Proving Temple's hypothesis for ¹Σ⁺, ³Σ⁺ and ³Π in CHeH⁷⁺ (line, R = 0.8 bohr)

Two electrons move in the continuum around fixed nuclei: He, C and H lie on a line in that order, with spacing R, where R = 0.8. In atomic units Ĥ = h₁ + h₂ + 1/r₁₂, with h = −∇²/2 − 2/r_He − 6/r_C − 1/r_H. Energies omit the nuclear repulsion, 6/0.8 + 12/0.8 + 2/1.6 = 23.75. The point group is C∞v, of whose rotations about the z axis only multiples of 45° are used to sort the states. In each of the sectors ¹Σ⁺ (totally symmetric), ³Σ⁺ and ³Π (transforming like x), the levels are E₀ ≤ E₁ ≤ …, with each multiplet counted once. How much repulsion must a bound on E₁ keep for Temple's inequality to bound E₀?

Bounds are rounded outwards (lower ones and ρ down, upper ones up). Gaps and widths come from the printed numbers, and the gaps are rounded up.

For a normalized ψ of K symmetrized correlated Gaussians, λ = ⟨Ĥ⟩ is an upper bound and r = (Ĥ − λ)ψ is the residual. If λ < ρ ≤ E₁, then (Ĥ − E₀)(Ĥ − ρ) ≥ 0, which gives Temple's E₀ ≥ λ − ‖r‖²/(ρ − λ). Even with half its kinetic energy, h is certified to stay above −42. So with T the electrons' kinetic energy and any s > 0, Ĥ + c ≥ (T + s)/2 for c = 84 + s/2. Dividing the product by Ĥ + c discounts the residual's short wavelengths, and gives the weighted bound E₀ ≥ λ − μ(ρ + c)/(ρ − λ) for a certified μ ≥ 2⟨r|(T + s)⁻¹|r⟩. Both norms are rounded up far enough to cover the rounding of λ.

The states of h below −3.4 are counted by the eigenvalues above 1 of its Birman–Schwinger kernel. Expanding that in 1518 Sturmians, with a bound on the rest, shows that eigenvalue number 15 is at most 0.916, so there are only 14: 6×σ + 3×π + δ. Gaussian orbitals |i⟩ approximate those, and 6×σ + 3×π + δ more, marked °, allow for correlation. Bounds on their residuals prove h ≥ Σ eᵢ|i⟩⟨i| − 3.4(1 − P), where P projects on all 28. These are the main ones used below, with their radius about the centre of charge, their mean inverse distance from each kind of centre (which shows where they sit) and their e:

orbital | √⟨r²⟩ | ⟨1/r_He⟩ | ⟨1/r_C⟩ | ⟨1/r_H⟩ | e
1σ | 0.301 | 1.26 | 5.99 | 1.24 | −21.761
2σ | 0.771 | 2.48 | 1.62 | 0.86 | −9.411
3σ | 0.957 | 0.82 | 1.69 | 1.80 | −7.638
1π | 0.803 | 1.08 | 1.66 | 0.99 | −7.540
4σ | 1.2 | 1.27 | 1.10 | 1.04 | −5.029
2π | 1.3 | 0.96 | 0.92 | 0.83 | −4.393
5σ | 1.6 | 1.00 | 0.90 | 0.65 | −4.264
3π | 1.8 | 0.63 | 0.84 | 0.65 | −3.760
6σ | 1.9 | 0.53 | 0.85 | 0.83 | −3.692
7σ° | 1.4 | 1.62 | 1.21 | 0.78 | −2.219
4π° | 1.4 | 0.87 | 1.28 | 0.93 | −1.390
5π° | 1.1 | 1.37 | 1.59 | 0.95 | −1.113
9σ° | 1.3 | 1.97 | 1.37 | 1.17 | −0.999
10σ° | 1.1 | 2.44 | 2.15 | 1.03 | −0.515
6π° | 0.60 | 1.32 | 3.53 | 1.20 | 3.083
11σ° | 0.65 | 1.43 | 3.50 | 1.73 | 6.828
12σ° | 0.57 | 1.89 | 7.62 | 1.28 | 10.536

Without repulsion a configuration has its bare energy, the sum of its e. A state with an electron outside P is only known to lie above −21.761 − 3.4 = −25.161, a ceiling on every bound from these orbitals. Bazley's projection restores part of the repulsion: by Cauchy–Schwarz, 1/r₁₂ is at least the operator that is (Q r₁₂ Q)⁻¹ on a set Q of configurations and 0 elsewhere, so that replacement lowers every level. A bound is set either by an eigenvalue of the matrix inside Q or by something left outside. Q starts from the lowest two configurations. Each later step adds the lowest one outside if that holds the bound down, and otherwise the one that gains most at that step. The first few give a certificate: with their bare energies D on a diagonal and a rounded matrix M ≥ Q r₁₂ Q, completing squares in D + M⁻¹ − x leaves as many negative ones as there are eigenvalues below x. That is done with the exact M⁻¹ and shown rounded, without terms under 0.0005, and rounding M and x can leave it a little below the table's row for the same configurations. The conclusions use each table's last row, and not these short certificates. Each table also shows how far below λ the two bounds on E₀ fall with that ρ, rounded up.

¹Σ⁺ has 12·13/2 (σ⊗σ) + 6·7/2 (π⊗π) + 2·3/2 (δ⊗δ) = 102 configurations. With K = 128 (16 s), λ = −39.9312815, ‖r‖² = 6.86, s = 20, c = 94 and μ = 7.67×10⁻⁶.

added to Q | its bare energy | ρ set by | ρ | ρ − λ | Temple gap | weighted gap
nothing |  | 1σ 2σ | −31.172 | 8.7592815 | 0.784 | 0.0000551
(1σ)² | −21.761 − 21.761 = −43.522 | 1σ 2σ | −31.172 | 8.7592815 | 0.784 | 0.0000551
1σ 2σ | −21.761 − 9.411 = −31.172 | Q's matrix | −29.883 | 10.0482815 | 0.683 | 0.0000490
1σ 5σ | −21.761 − 4.264 = −26.025 | Q's matrix | −29.834 | 10.0972815 | 0.680 | 0.0000488
1σ 7σ° | −21.761 − 2.219 = −23.980 | Q's matrix | −29.803 | 10.1282815 | 0.678 | 0.0000487
1σ 11σ° | −21.761 + 6.828 = −14.933 | Q's matrix | −29.786 | 10.1452815 | 0.677 | 0.0000486
1σ 4σ | −21.761 − 5.029 = −26.790 | Q's matrix | −29.767 | 10.1642815 | 0.675 | 0.0000485
all 102 |  | Q's matrix | −29.649 | 10.2822815 | 0.668 | 0.0000481

Dropping the repulsion already gives ρ > λ. For the first three, with x = −29.836:

rows of M | rows of M⁻¹, to four decimals | diagonal of D + M⁻¹ − x
0.366  −0.057  −0.019 | 2.7697  0.2190  0.0652 | −10.9163
−0.057  0.788  −0.225 | 0.2190  1.3408  0.1958 | 0.0048
−0.019  −0.225  1.562 | 0.0652  0.1958  0.6692 | 4.4802

The quadratic form is about −10.916(v₁ − 0.020v₂ − 0.006v₃)² + 4.481(v₃ + 0.044v₂)² + 0.0005v₂². Outside Q nothing is below 1σ 3σ at −29.399, so E₁ ≥ −29.836, against the table's −29.834.

³Σ⁺ has 12·11/2 (σ⊗σ) + 6·5/2 (π⊗π) + 2·1/2 (δ⊗δ) = 82 configurations. With K = 256 (52 s), λ = −29.812738, ‖r‖² = 4.70, s = 20, c = 94 and μ = 1.48×10⁻⁵.

added to Q | its bare energy | ρ set by | ρ | ρ − λ | Temple gap | weighted gap
nothing |  | 1σ 3σ | −29.399 | 0.413738 | 11.4 | 0.002311
1σ 2σ | −21.761 − 9.411 = −31.172 | 1σ 3σ | −29.399 | 0.413738 | 11.4 | 0.002311
1σ 3σ | −21.761 − 7.638 = −29.399 | Q's matrix | −28.289 | 1.523738 | 3.09 | 0.000639
1σ 6σ | −21.761 − 3.692 = −25.453 | Q's matrix | −28.253 | 1.559738 | 3.02 | 0.000624
1σ 10σ° | −21.761 − 0.515 = −22.276 | Q's matrix | −28.230 | 1.582738 | 2.97 | 0.000616
1σ 9σ° | −21.761 − 0.999 = −22.760 | Q's matrix | −28.218 | 1.594738 | 2.95 | 0.000611
1σ 12σ° | −21.761 + 10.536 = −11.225 | Q's matrix | −28.206 | 1.606738 | 2.93 | 0.000607
all 82 |  | Q's matrix | −28.152 | 1.660738 | 2.84 | 0.000587

Dropping the repulsion already gives ρ > λ. For the first three, with x = −28.255:

rows of M | rows of M⁻¹, to four decimals | diagonal of D + M⁻¹ − x
0.835  −0.043  0.003 | 1.2006  0.0587  0.0060 | −1.7164
−0.043  0.905  −0.246 | 0.0587  1.1506  0.1577 | 0.0066
0.003  −0.246  1.794 | 0.0060  0.1577  0.5790 | 3.3810

The quadratic form is about 3.381(v₃ + 0.002v₁ + 0.047v₂)² − 1.716(v₁ − 0.034v₂)² + 0.0013v₂². Outside Q nothing is below 1σ 4σ at −26.790, so E₁ ≥ −28.255, against the table's −28.253.

³Π has 12·6 (σ⊗π) + 6·2 (π⊗δ) = 84 configurations. With K = 256 (61 s), λ = −27.88228, ‖r‖² = 5.97, s = 20, c = 94 and μ = 5.21×10⁻⁵. This ψ also reaches ³Φ, which Bazley's bound puts above −25.161.

added to Q | its bare energy | ρ set by | ρ | ρ − λ | Temple gap | weighted gap
nothing |  | 1σ 2π | −26.154 | 1.72828 | 3.46 | 0.00205
1σ 1π | −21.761 − 7.540 = −29.301 | 1σ 2π | −26.154 | 1.72828 | 3.46 | 0.00205
1σ 2π | −21.761 − 4.393 = −26.154 | 1σ 3π | −25.521 | 2.36128 | 2.53 | 0.00152
1σ 3π | −21.761 − 3.760 = −25.521 | Q's matrix | −25.370 | 2.51228 | 2.38 | 0.00143
1σ 5π° | −21.761 − 1.113 = −22.874 | Q's matrix | −25.318 | 2.56428 | 2.33 | 0.00140
1σ 4π° | −21.761 − 1.390 = −23.151 | Q's matrix | −25.306 | 2.57628 | 2.32 | 0.00139
2σ 6π° | −9.411 + 3.083 = −6.328 | Q's matrix | −25.305 | 2.57728 | 2.32 | 0.00139
all 84 |  | Q's matrix | −25.295 | 2.58728 | 2.31 | 0.00139

Dropping the repulsion already gives ρ > λ. For the first three, with x = −25.37:

rows of M | rows of M⁻¹, to four decimals | diagonal of D + M⁻¹ − x
0.812  −0.051  −0.232 | 1.2850  0.0461  0.1772 | −2.6460
−0.051  1.279  0.037 | 0.0461  0.7840  −0.0109 | 0.0000
−0.232  0.037  1.673 | 0.1772  −0.0109  0.6225 | 0.4715

The quadratic form is about −2.646(v₁ − 0.017v₂ − 0.067v₃)² + 0.483(v₃ − 0.016v₂)² + 0.0007v₂². Outside Q nothing is below the ceiling at −25.161, so E₁ ≥ −25.37.

Below, E₀ is enclosed by λ and the smallest gap. Separate Ritz calculations bound E₁ from above. The width of E₀'s enclosure is given relative to the ionization energy (the ion's ground energy, from a separate trial function, less this level's upper bound: −21.759 + 39.931 = 18.172 for ¹Σ⁺, −21.759 + 29.812 = 8.053 for ³Σ⁺, −21.759 + 27.882 = 6.123 for ³Π).

sector | leading configurations of E₀ → E₁ (uncertified) | E₀ | width | E₁ | E₁ − E₀
¹Σ⁺ | (1σ)² (99%) → 1σ 2σ (98%) | [−39.9313296, −39.9312815] | 0.00026% | [−29.649, −29.598] | [10.282, 10.334]
³Σ⁺ | 1σ 2σ (99%) → 1σ 3σ (99%) | [−29.813325, −29.812738] | 0.0073% | [−28.152, −28.133] | [1.660, 1.681]
³Π | 1σ 1π (98%) → 1σ 2π (over 99%) | [−27.88367, −27.88228] | 0.023% | [−25.295, −25.254] | [2.587, 2.630]

The second Ritz value of ψ's Gaussians, −29.510 in ¹Σ⁺ and −25.222 in ³Π, is above E₁ and would be a false ρ. The lowest triplet is ³Σ⁺, as the same methods give ³Π ≥ −27.88367 and at least −25.161 in every other sector.